Matching powers in a factorization for a sech-type well on the line

(a) A particle on the line has H = −d²/dx² + V with V = −(39/4) sech²x + 20 sech⁴x − 15 sech⁶x + 5 sech⁸x − sech¹⁰x (ħ²/2m = 1). E₀ is its lowest energy. Choose the factorization so as to cancel as much of V as possible. Does it give E₀ exactly?
(b) As in (a), with V = −(71/4) sech²x + 26 sech⁴x − 17 sech⁶x + 5 sech⁸x − sech¹⁰x.
(c) As in (a), with V = −(111/4) sech²x + 32 sech⁴x − 19 sech⁶x + 5 sech⁸x − sech¹⁰x.

Bounds are rounded outwards (lower ones down, upper ones up). Gaps and percentages come from the rounded numbers as printed.

(a) The ground state has no node, so work among even states. Put y = sech²x ∈ (0, 1], so that y′ = −2y tanh x, tanh²x = 1 − y and V = −39y/4 + 20y² − 15y³ + 5y⁴ − y⁵.

For real W(x), integrating ‖ψ′ + Wψ‖² by parts gives H = A†A + U, with A = d/dx + W and U = V + W′ − W². As A†A ≥ 0, E₀ ≥ inf U, and a number lies under U if the difference can be written with no negative term. Take W = (k + by + ay²) tanh x, and cancel the coefficients in U of
  y⁵: a² − 1 = 0, take a = 1
  y⁴: −a² + 2ab + 5 = 2b + 4 = 0, so b = −2
  y³: −2ab + 2ak + b² + 5a − 15 = 2k − 2 = 0, so k = 1

With W = (1 − 2y + y²) tanh x,
  W′ = 5y − 10y² + 5y³ and W² = 1 − 5y + 10y² − 10y³ + 5y⁴ − y⁵
  U = y/4 − 1
  U + 1 = y/4 ≥ 0
so E₀ ≥ −1, though not with equality, as U isn't constant.

It pays to cancel less. For W = (23/25 − 51y/25 + y²) tanh x,
  W′ = 5y − 253y²/25 + 5y³ and W² = 529/625 − 23y/5 + 6097y²/625 − 6301y³/625 + 127y⁴/25 − y⁵
  U = −529/625 − 3y/20 + 78y²/625 + 51y³/625 − 2y⁴/25
  U + 443/500 = (y − 1/2)²[(1 − y)(49/625 + 2y/25) + 8/125] + (1/250)(1 − y)² ≥ 0
so E₀ ≥ −443/500 = −0.886.

Upper bound. The mean energy of any trial state is at least E₀. Take ψ = φ = (sech x)^(1/2), so that ψ′/φ = −(1/2) tanh x. Averaging over the normalized φ², ⟨yⁿ⁺¹⟩/⟨yⁿ⟩ = (2n + 1)/(2(n + 1)), so ⟨y⟩ = 1/2, ⟨y²⟩ = 3/8, ⟨y³⟩ = 5/16, ⟨y⁴⟩ = 35/128 and ⟨y⁵⟩ = 63/256. Then
  kinetic = ⟨1/4 − y/4⟩ = 1/4 − 1/8 = 1/8
  potential = ⟨−39y/4 + 20y² − 15y³ + 5y⁴ − y⁵⟩ = −39/8 + 15/2 − 75/16 + 175/128 − 63/256 = −241/256
and E₀ ≤ 1/8 − 241/256 = −209/256 < −0.816.

So −0.886 ≤ E₀ ≤ −0.816, a gap of 10% of the zero-point energy (0.671). Numerically (uncertified) E₀ ≈ −0.8729. On the same scale the lower bounds −1.000 and −0.886 miss it by 19% and 2.0%, and the upper by 8.5%.

(b) Put y = sech²x ∈ (0, 1], so that y′ = −2y tanh x, tanh²x = 1 − y and V = −71y/4 + 26y² − 17y³ + 5y⁴ − y⁵.

Take W = (k + by + ay²) tanh x, and cancel the coefficients in U of
  y⁵: a² − 1 = 0, take a = 1
  y⁴: −a² + 2ab + 5 = 2b + 4 = 0, so b = −2
  y³: −2ab + 2ak + b² + 5a − 17 = 2k − 4 = 0, so k = 2

With W = (2 − 2y + y²) tanh x,
  W′ = 6y − 10y² + 5y³ and W² = 4 − 12y + 16y² − 12y³ + 5y⁴ − y⁵
  U = y/4 − 4
  U + 4 = y/4 ≥ 0
so E₀ ≥ −4, though not with equality, as U isn't constant.

It pays to cancel less. For W = (23/12 − 2y + y²) tanh x,
  W′ = 71y/12 − 10y² + 5y³ and W² = 529/144 − 1633y/144 + 31y²/2 − 71y³/6 + 5y⁴ − y⁵
  U = −529/144 − 71y/144 + y²/2 − y³/6
  U + 2485/648 = 209/1296 − 71y/144 + y²/2 − y³/6 = (y − 5/6)²(2/9 − y/6) + (1/144)(1 − y) ≥ 0
so E₀ ≥ −2485/648 > −3.835.

Upper bound. Take ψ = φ = (sech x)^(5/4), so that ψ′/φ = −(5/4) tanh x. Averaging over the normalized φ², ⟨yⁿ⁺¹⟩/⟨yⁿ⟩ = (4n + 5)/(4n + 7), so ⟨y⟩ = 5/7, ⟨y²⟩ = 45/77, ⟨y³⟩ = 39/77, ⟨y⁴⟩ = 663/1463 and ⟨y⁵⟩ = 1989/4807. Then
  kinetic = ⟨25/16 − 25y/16⟩ = 25/16 − 125/112 = 25/56
  potential = ⟨−71y/4 + 26y² − 17y³ + 5y⁴ − y⁵⟩ = −355/28 + 1170/77 − 663/77 + 3315/1463 − 1989/4807 = −570961/134596
and E₀ ≤ 25/56 − 570961/134596 < −3.795.

So −3.835 ≤ E₀ ≤ −3.795, a gap of 4.3% of the zero-point energy (0.930). Numerically (uncertified) E₀ ≈ −3.8197. On the same scale the lower bounds −4.000 and −3.835 miss it by 19% and 1.6%, and the upper by 2.7%.

(c) Put y = sech²x ∈ (0, 1], so that y′ = −2y tanh x, tanh²x = 1 − y and V = −111y/4 + 32y² − 19y³ + 5y⁴ − y⁵.

Take W = (k + by + ay²) tanh x, and cancel the coefficients in U of
  y⁵: a² − 1 = 0, take a = 1
  y⁴: −a² + 2ab + 5 = 2b + 4 = 0, so b = −2
  y³: −2ab + 2ak + b² + 5a − 19 = 2k − 6 = 0, so k = 3

With W = (3 − 2y + y²) tanh x,
  W′ = 7y − 10y² + 5y³ and W² = 9 − 21y + 22y² − 14y³ + 5y⁴ − y⁵
  U = y/4 − 9
  U + 9 = y/4 ≥ 0
so E₀ ≥ −9, though not with equality, as U isn't constant.

It pays to cancel less. For W = (47/20 − y/2) tanh x,
  W′ = 67y/20 − 3y²/2 and W² = 2209/400 − 3149y/400 + 13y²/5 − y³/4
  U = −2209/400 − 6611y/400 + 279y²/10 − 75y³/4 + 5y⁴ − y⁵
  U + 89/10 = (1 − y)[(y − 1/2)²[(y − 3/2)² + 151/28] + (27/7)(y − 37/60)²] ≥ 0
so E₀ ≥ −89/10 = −8.9.

Upper bound. Take ψ = φ = (sech x)^(9/4), so that ψ′/φ = −(9/4) tanh x. Averaging over the normalized φ², ⟨yⁿ⁺¹⟩/⟨yⁿ⟩ = (4n + 9)/(4n + 11), so ⟨y⟩ = 9/11, ⟨y²⟩ = 39/55, ⟨y³⟩ = 663/1045, ⟨y⁴⟩ = 13923/24035 and ⟨y⁵⟩ = 7735/14421. Then
  kinetic = ⟨81/16 − 81y/16⟩ = 81/16 − 729/176 = 81/88
  potential = ⟨−111y/4 + 32y² − 19y³ + 5y⁴ − y⁵⟩ = −999/44 + 1248/55 − 663/55 + 13923/4807 − 7735/14421 = −560005/57684
and E₀ ≤ 81/88 − 560005/57684 < −8.787.

So −8.900 ≤ E₀ ≤ −8.787, a gap of 5.8% of the zero-point energy (1.95). Numerically (uncertified) E₀ ≈ −8.7966. On the same scale the lower bounds −9.000 and −8.900 miss it by 10% and 5.3%, and the upper by 0.49%.